Weighted clusters for the transverse-field Ising antiferromagnet on the J₁–J₂ diamond lattice, J = (1, 0.5), h = 5

Spins 1/2 with Pauli matrices X, Y, Z sit on the infinite J₁–J₂ diamond lattice. Its 3D cell has two sites (A1, A2), and A2(1,0,0) is A2 shifted by (1,0,0) cells. Each cell's 16 bonds form two symmetry classes:
class 1, J₁ = 1: A1–A2, A1–A2(1,0,0), A1–A2(0,1,0), A1–A2(0,0,−1) (first neighbours, making a connected net)
class 2, J₂ = 0.5: A1–A1(1,0,0), A1–A1(0,1,0), A1–A1(0,0,1), A1–A1(1,−1,0), A1–A1(1,0,1), A1–A1(0,1,1), A2–A2(1,0,0), A2–A2(0,1,0), A2–A2(0,0,1), A2–A2(1,−1,0), A2–A2(1,0,1), A2–A2(0,1,1) (second neighbours, making separate nets)
H = Σ J ZᵢZⱼ − h Σ Xᵢ counts each bond once, with h = 5. Bound the ground-state energy per site, e.

Bounds are rounded outwards (lower ones down, upper ones up). Unless stated otherwise, gaps and percentages come from the printed numbers.

Let z₁, z₂ be the means of ⟨ZZ⟩ over each class and x that of ⟨X⟩ over the sites. Then e = 2z₁ + 3z₂ − 5x. A site's X term anticommutes with its half of its bonds, of norm 5. Their squares add, so e ≥ −√(5² + 5²) ≥ −7.0711.

Any state bounds e from above. These repeat a unit along the given cell vectors, perhaps with commuting or disjoint gates on top, so that interval arithmetic can evaluate them on the infinite lattice.
optimized unit | repeated by | e ≤
two unentangled spins | (1,0,0) (0,1,0) (0,0,1) | −5 + 10⁻⁶
two spins with 16 commuting gates exp(−iθSᶻSᶻ), one a bond, in local axes | (1,0,0) (0,1,0) (0,0,1) | −5.1297
one 14-site cluster | (2,−1,0) (1,0,2) (0,2,1) | −5.0771
one 16-site cluster joined by four 4-site gates | (2,0,0) (1,0,2) (1,−2,0) | −5.1095

For Anderson's cluster bound, spread one cell's total couplings, 4 for z₁, 6 for z₂ and −10 for x, over the matching terms in a cluster, to make an operator W. Averaged over its symmetry copies, ⟨W⟩ = 2e in the ground state, so e ≥ λ/2 for its lowest eigenvalue λ. The weights can be tuned, and other terms added with weights that cancel over equivalent places, since neither changes that average. These are six of 50 clusters tried with tuned weights, each the best trade-off of bound and simplicity in its size range, except IV, picked as a weaker contrast:
I, A1 with four of its 16 neighbours: A1, A2, A2(1,0,0), A2(0,1,0), A2(0,0,−1)
II, a class-2 tetrahedron with three of its 37 neighbours: A1, A1(1,0,0), A1(1,−1,0), A1(1,0,1), A2(1,0,0), A2(0,1,0), A2(0,0,−1)
III, a triangle with six of its 30 neighbours: A1, A2, A1(0,0,1), A2(0,0,1), A2(0,0,−1), A2(1,0,0), A2(0,1,0), A2(1,0,1), A2(0,1,1)
IV, a class-2 tetrahedron with six of its 34 neighbours: A1, A1(1,0,0), A1(0,1,0), A1(0,0,−1), A2(1,0,0), A2(0,1,0), A2(0,0,−1), A2(1,1,0), A2(1,0,−1), A2(0,1,−1)
V, a triangle with eight of its 30 neighbours: A1, A2, A1(0,0,1), A1(−1,0,0), A1(0,−1,0), A2(0,0,1), A2(0,0,−1), A2(1,0,0), A2(0,1,0), A2(1,0,1), A2(0,1,1)
VI, a triangle with ten of its 30 neighbours: A1, A2, A1(0,0,1), A1(−1,0,0), A1(0,−1,0), A2(0,0,1), A2(0,0,−1), A2(1,−1,0), A2(−1,1,0), A2(1,0,0), A2(0,1,0), A2(1,0,1), A2(0,1,1)

The table has certified lower bounds on e, with the number of free weights in brackets. The gap is from a row's best bound to the best trial state's energy, relative to that energy's magnitude, 5.1297.
cluster | sites | bonds by class | equal weights | tuned weights | added pair terms | added three-site terms | gap | seconds
I | 5 | 4+6 | −5.3610 | −5.3610 (1) | none free | none free | 4.5% | 0.1
II | 7 | 6+9 | −5.3723 | −5.3130 (12) | −5.2566 (31) | −5.2559 (132) | 2.5% | 2
III | 9 | 8+15 | −5.3316 | −5.2655 (10) | −5.2380 (24) | −5.2371 (101) | 2.1% | 3
IV | 10 | 12+18 | −5.3021 | −5.3021 (2) | −5.3021 (4) | −5.3011 (19) | 3.3% | 1
V | 11 | 10+20 | −5.3134 | −5.2315 (14) | −5.1822 (43) | −5.1813 (238) | 1.0% | 53
VI | 13 | 12+26 | −5.3105 | −5.2113 (18) | −5.1733 (68) | not run | 0.85% | 36
On VI, tuned weights close 55% of the gap from −5.3105 and added pair terms 21%. The 9 sites of III beat the 10 of IV by 0.064.

Number the sites of V from 1 to 11. Each row's terms share its weight evenly.
for | terms | equal weight | mean in a ground state of that W | tuned weight
z₁ | 1–2, 2–3 | 0.8 | −0.045 | 1.9
z₁ | 1–7, 3–6 | 0.8 | −0.136 | 0.3
z₁ | 1–8, 1–9, 3–10, 3–11 | 1.6 | −0.146 | 0.6
z₁ | 2–4, 2–5 | 0.8 | −0.158 | 1.2
z₂ | 1–3 | 0.3 | −0.129 | 0.2
z₂ | 1–4, 1–5, 3–4, 3–5 | 1.2 | −0.095 | 0.6
z₂ | 2–6, 2–7 | 0.6 | −0.111 | 1.2
z₂ | 2–8, 2–9, 2–10, 2–11 | 1.2 | −0.082 | 2.8
z₂ | 4–5 | 0.3 | −0.063 | 0.1
z₂ | 6–10, 6–11, 7–8, 7–9 | 1.2 | −0.074 | 0.6
z₂ | 8–9, 10–11 | 0.6 | −0.084 | 0.3
z₂ | 8–10, 9–11 | 0.6 | −0.164 | 0.2
x | 1, 3 | −20/11 | 0.936 | −0.9
x | 2 | −10/11 | 0.930 | −7.2
x | 4, 5 | −20/11 | 0.967 | −0.5
x | 6, 7 | −20/11 | 0.970 | −0.3
x | 8, 9, 10, 11 | −40/11 | 0.957 | −1.1
Equal weights let z₂ be −0.164 on 8–10 but −0.063 on the equivalent 4–5. Tuning gives these two terms the weights 0.10 and 0.10, and both means become −0.086 in a mixture of the tuned W's lowest states. With these rounded weights, interval Cholesky factorization proves W ≥ −10.4678, so e ≥ −5.2339. The table's −5.2315 comes from a separate certificate, with the weights tuned to seven decimals.

That optimum still tells apart operators that the lattice makes equivalent. Added terms equalize the sets (a), (b) and (c) in turn, each the best of up to four tried, using twelve of the 29 further free weights.
set | added terms | mean just before its turn | weight
(a) | Y₁Y₃ | 0.076 | 0.11
(a) | Y₁Y₄, Y₃Y₄, Y₁Y₅, Y₃Y₅ | 0.107 | 0.48
(a) | Y₂Y₆, Y₂Y₇ | 0.076 | −1.04
(a) | Y₂Y₈, Y₂Y₉, Y₂Y₁₀, Y₂Y₁₁ | 0.085 | 0.28
(a) | Y₄Y₅ | 0.146 | 0.31
(a) | Y₆Y₁₀, Y₆Y₁₁, Y₇Y₈, Y₇Y₉ | 0.136 | 0.15
(a) | Y₈Y₉, Y₁₀Y₁₁ | 0.121 | 0.07
(a) | Y₈Y₁₀, Y₉Y₁₁ | 0.054 | −0.36
(b) | Y₁Y₂, Y₂Y₃ | 0.100 | 2.06
(b) | Y₁Y₇, Y₃Y₆ | 0.067 | −0.62
(b) | Y₁Y₈, Y₁Y₉, Y₃Y₁₀, Y₃Y₁₁ | 0.092 | 0.02
(b) | Y₂Y₄, Y₂Y₅ | 0.074 | −1.46
(c) | Z₁Z₁₀, Z₁Z₁₁, Z₃Z₈, Z₃Z₉ | 0.050 | 0.4
(c) | Z₄Z₆, Z₄Z₇, Z₅Z₆, Z₅Z₇ | −0.009 | −0.4
(c) | Z₄Z₉, Z₄Z₁₁, Z₅Z₈, Z₅Z₁₀ | 0.023 | 0
The 17 earlier weights are now 3.47, −0.35, 0.82, 0.06, 0.55, 1.51, 0.2, 2.86, 0.39, 0.33, 0.37, −0.21, −1.55, −6.74, −0.61, −0.24, −0.86. With this rounding, W ≥ −10.3912, so e ≥ −5.1956, a gain of 0.0383. With unrounded weights, the three steps bring 60.5%, 27.6% and 11.9% of the gain. The table's −5.1822 comes from a separate certificate, with all 43 free weights tuned to seven decimals.

The best lower bound is the table's entry for VI with added pair terms, whose certificate isn't printed. So −5.1733 ≤ e ≤ −5.1297, which is 0.1297 to 0.1733 below the unentangled state's −5.
uncertified mean | optimum of cluster VI | best trial state | difference × coefficient in e
z₁ | −0.0724 | −0.0683 | 0.0082
z₂ | −0.0604 | −0.0298 | 0.0918
x | 0.9695 | 0.9808 | −0.0565
The last column adds up to 0.0435, which differs from cluster VI's gap of 0.0436 owing to rounding.

Retuning cluster V, without added terms, at other values of h gives these bounds, beside its uncertified means:
h | e ≥ | z₁ | z₂ | x
2 | −2.4423 | −0.13 | −0.15 | 0.87
3 | −3.3417 | −0.11 | −0.12 | 0.92
4 | −4.2767 | −0.10 | −0.10 | 0.95
6 | −6.1983 | −0.07 | −0.07 | 0.97
7 | −7.1731 | −0.06 | −0.07 | 0.98
9 | −9.1374 | −0.05 | −0.05 | 0.99
Used as a trial state at another h, the original ground state has energy e + (−x)(h − 5), which can't be below that row's bound. Since e ≤ −5.1297, h = 2 gives x ≥ (−2.4423 + 5.1297)/3 ≥ 0.895.